Building the Kantorovich potential of three electrons on 6 sites of a kagome lattice

A finite lattice model has three electrons, at most one per site. Along two unit vectors at 60°, the sites are A (2,0), B (1,1), C (1,2), D (2,2), E (1,3), F (0,4):

   A
  B
   C D
    E
   F

The softened Coulomb pair energy 300/√(r² + 4) is rounded to w = 134, 113, 106, 90, 75 at squared distances r² = 1, 3, 4, 7, 12. The mean occupations are ρ = A 0.2, B 0.6, C 0.6, D 0.6, E 0.65, F 0.35. A plan is a mixture of configurations (lists of occupied sites) with these means, and V is the least mean repulsion of any plan. No quantum state with these occupations has less.

The pair energies are
    B   C   D   E   F
A 134 113 106  90  75
B     134 113 106  90
C         134 134 113
D             134 106
E                 134

Given any potential u on the sites, call a configuration's repulsion minus its sum of u its net energy. If c is the lowest of the 20 net energies, averaging gives V ≥ c + Σ u_i ρ_i. Start from u = 0. The lowest configuration is ADF, so V ≥ c = 106 + 75 + 106 = 287.

If every lowest configuration has at most k electrons in a set S, but ρ(S) > k, raising u on S by δ gains δ(ρ(S) − k), until a fuller configuration ties. Each step scans many sets for an S with a large gain. It lists the configurations that are lowest, then one that ties with them soonest and its present net energy.
1. S = CDE has ρ = 1.85 but gets 1 from ADF. ADE has 2 there, at 330, so δ = 43. Now u = (0, 0, 43, 43, 43, 0), c = 244, V ≥ 323.55.
2. S = BCD has ρ = 1.8 but gets 1 from ADE, ADF. BDF has 2 there, at 309 − 43 = 266, so δ = 22. Now u = (0, 22, 65, 65, 43, 0), c = 222, V ≥ 341.15.
3. S = BCEF has ρ = 2.2 but gets at most 2 from ADE, ADF, BDF. BCE has 3 there, at 374 − 22 − 65 − 43 = 244, so δ = 22. Now u = (0, 44, 87, 65, 65, 22), c = 178, V ≥ 345.55.
4. S = A has ρ = 0.2 but gets none from BCE, BDF. ACE has 1 there, at 337 − 87 − 65 = 185, so δ = 7. Now u = (7, 44, 87, 65, 65, 22), c = 178, V ≥ 346.95.
5. S = DE has ρ = 1.25 but gets 1 from ACE, BCE, BDF. BDE has 2 there, at 353 − 44 − 65 − 65 = 179, so δ = 1. Now u = (7, 44, 87, 66, 66, 22), c = 177, V ≥ 347.2.
6. S = CD has ρ = 1.2 but gets 1 from ACE, BCE, BDE, BDF. CDF has 2 there, at 353 − 87 − 66 − 22 = 178, so δ = 1. Now u = (7, 44, 88, 67, 66, 22), c = 176, V ≥ 347.4.

The lowest configurations can now be mixed into ρ, and such a plan attains the bound:
probability | configuration | repulsion | sum of u
0.25 | BDE | 113 + 106 + 134 = 353 | 177
0.2 | ACE | 113 + 90 + 134 = 337 | 161
0.2 | BCE | 134 + 106 + 134 = 374 | 198
0.2 | CDF | 134 + 113 + 106 = 353 | 177
0.15 | BDF | 113 + 90 + 106 = 309 | 133
Hence V = 0.25·353 + 0.2·337 + 0.2·374 + 0.2·353 + 0.15·309 = 347.4, which is 90.31 below the mean field, Σ_{i<j} w_ij ρ_i ρ_j ≈ 437.71. Relative to that 90.31, the gap was 67% initially, 26% after step 1, 2.0% after step 3 and 0.22% after step 5.

An error in the potential leaves the bound valid, at this price:
change | a lowest configuration | change in c | change in Σ u_i ρ_i | loss
u_E + 5 | ACE | −5 | 3.25 | 1.75
u_E − 5 | BDF | 0 | −3.25 | 3.25
u_B + 5 | BCE | −5 | 3 | 2
u_B − 5 | ACE | 0 | −3 | 3
u_C + 5 | ACE | −5 | 3 | 2
u_C − 5 | BDE | 0 | −3 | 3
u_D + 5 | BDE | −5 | 3 | 2
u_D − 5 | ACE | 0 | −3 | 3